The 2pπ level of NeN¹⁶⁺ at R = 0.4 bohr

An electron in ℝ³ has H = −½Δ − 10/r_A − 7/r_B in atomic units, with A and B fixed 0.4 apart. In ξ = (r_A+r_B)/0.4 and η = (r_B−r_A)/0.4, 2pπ has axial angular momentum m = 1, no node in ξ and no node in η. We enclose the 2pπ eigenvalue E.

Bounds are rounded outwards (lower ones down, upper ones up). Gaps and percentages come from the printed numbers, unless stated otherwise.

At R = 0 the level is the 2p state of charge 17, at −289/8. At large R, 2pπ becomes A's n = 2 parabolic state with n₁ = 0, n₂ = 0, at −25/2.

With E = −(25/2)p², 2r_Ar_B(H−E) splits into
X = −∂(ξ²−1)∂ + 1/(ξ²−1) + p²(ξ²−1) − 6.8ξ on ξ > 1 and Y = −∂(1−η²)∂ + 1/(1−η²) + p²(1−η²) − 1.2η on |η| < 1.
Let α be X's lowest eigenvalue, and β Y's lowest. Both grow with p, and they cancel at the p of 2pπ. So any p and λ with α ≥ λ ≥ −β prove E ≥ −(25/2)p², and the reverse inequalities prove the reverse.

For a lower bound take p = 1.48 and λ = −3.6, and put ν = 6.8/2p = 85/37 and x = 2.96(ξ−1). Expand in Laguerre functions, f = √x e^(−x/2) Σ cₖLₖ⁽¹⁾(x), whose squared norms go as the binomials C(k+1,1). X is the diagonal 5.92(k+1) − ν(ν−1) − 6.8, plus D†D with D = x d/dx + x/2 − 48/37, minus 1.48/(x+5.92). D†D is a sum of squares that link neighbouring k. The last term is −1/4 plus more squares, since f²x/(x+5.92) is the minimum of (f−d)² + xd²/5.92 over a second series d with coefficients dₖ. Dropping the squares that reach k ≥ 2 can only lower X + 3.6. It leaves a diagonal tail ≥ 11.3 and this form, exact in the proof and rounded here:
−0.5103c₀² + 10.82c₁² + (0.7973c₀ + 2c₁)² + 0.25(c₀ − d₀)² + 0.5(c₁ − d₁)² + 0.08446(d₀ − d₁)².
Gaussian elimination, here and below on the exact form, gives the pivots 0.334 (d₀), 0.189 (c₀), 0.542 (d₁), 1.83 (c₁). Each negative one counts an eigenvalue under λ, and with no negative pivot, α ≥ −3.6.

On series Σ (2l+1)uₗPₗ⁽¹⁾(η) of associated Legendre functions, Y − 3.6 has the form Σ C(l+1,2)[(2l+1)(l²+l−4.8)uₗ² + 1.2(l+2)(uₗ−uₗ₊₁)² + 2.1904(l+2)(l+3)(uₗ−uₗ₊₂)²/(2l+3)]. Dropping the squares that reach l ≥ 5 leaves a tail ≥ 25.2 and this symmetric 4×4 band matrix:
l | diagonal | to l+1 | to l+2 | pivot
1 | 0.4570 | −3.6 | −5.257 | 0.457
2 | 54.77 | −14.4 | −18.77 | 26.4
3 | 358.1 | −36 | – | 180
4 | 1423 | – | – | 1378
With no negative pivot, β ≥ 3.6 and E ≥ −(25/2)(1.48)² ≥ −27.38.

For an upper bound keep every square, but set the coefficients with k ≥ 2 or l ≥ 5 to zero, which can only raise α and β. At p = 1.47, λ = −3.65 and ν = 340/147, X + 3.65 gives
−0.5567c₀² + 10.65c₁² + (0.8129c₀ + 2c₁)² + 2(−0.1871c₁)² + 0.25(c₀ − d₀)² + 0.5(c₁ − d₁)² + 0.08503(d₀ − d₁)² + 0.2551d₁²,
which is about −0.069 at (d₀, c₀, d₁, c₁) = (6, 8, 0, −1), so α < −3.65. Y − 3.65 gives Σ C(l+1,2)[(2l+1)(l²+l−4.85)uₗ² + 1.2(l+2)(uₗ−uₗ₊₁)² + 2.1609(l+2)(l+3)(uₗ−uₗ₊₂)²/(2l+3)], which is about −0.74 at (u₁, u₂, u₃, u₄) = (14, 1, 0, 0). So β < 3.65 and E < −27.01.

Keeping N Laguerre and L Legendre terms, and tuning p, gives these bounds on E. The spreads are the distances between the two bounds on α, and on β, at the true p.
N | L | α spread | β spread | lower | upper | gap/(−E) | time
0 | 0 | – | – | −45.6 | none | – | 5 ms
2 | 2 | 0.0009 | 2 | −36.8 | −27.0 | 36% | 9 ms
2 | 4 | 0.0009 | 0.004 | −27.172 | −27.153 | 0.070% | 7 ms
3 | 6 | 2×10⁻⁵ | 1×10⁻⁶ | −27.154948 | −27.154864 | 0.00031% | 8 ms
4 | 6 | 1×10⁻⁶ | 1×10⁻⁶ | −27.1548992 | −27.1548898 | 3.5×10⁻⁵% | 9 ms
5 | 8 | 1×10⁻⁷ | 1×10⁻¹⁰ | −27.15489167 | −27.15489131 | 1.3×10⁻⁶% | 10 ms
The first row, with no squares, solves 4p + 3.4/p − 11.56/p² = 6.25. With long cuts but one whole group of squares omitted, the bound is −36.6 without p²(1−η²) (35% too low), −31.5 without 1.2(1−η) (16% too low), −28.8 without D†D (6.1% too low) and −27.40 without the differences of the dₖ (0.90% too low).

Uncertified, the eigenfunctions of X and Y for 2pπ have ⟨ξ⟩ = 1.832, ⟨ξ²⟩ = 3.678, ⟨η⟩ = 0.147 and ⟨η²⟩ = 0.231. So ⟨1/r_A⟩ = 5(1.832 + 0.147)/(3.678 − 0.231) = 2.87, ⟨1/r_B⟩ = 5(1.832 − 0.147)/(3.678 − 0.231) = 2.44. Their unrounded values give ⟨−½Δ⟩ = 18.7 and, by the virial theorem, dE/dR = 21.

Changing the number of η nodes from 0, cuts that reach a gap of 0.01% before rounding give:
level | ξ, η nodes | p | N | L | E
2pπ | 0, 0 | 1.5 | 3 | 5 | [−27.156, −27.154]
3dπ | 0, 1 | 1.2 | 3 | 5 | [−16.595, −16.593]
4fπ | 0, 2 | 0.86 | 4 | 6 | [−9.2737, −9.2735]
5gπ | 0, 3 | 0.68 | 5 | 6 | [−5.8449, −5.8446]
6hπ | 0, 4 | 0.57 | 5 | 7 | [−4.0352, −4.0348]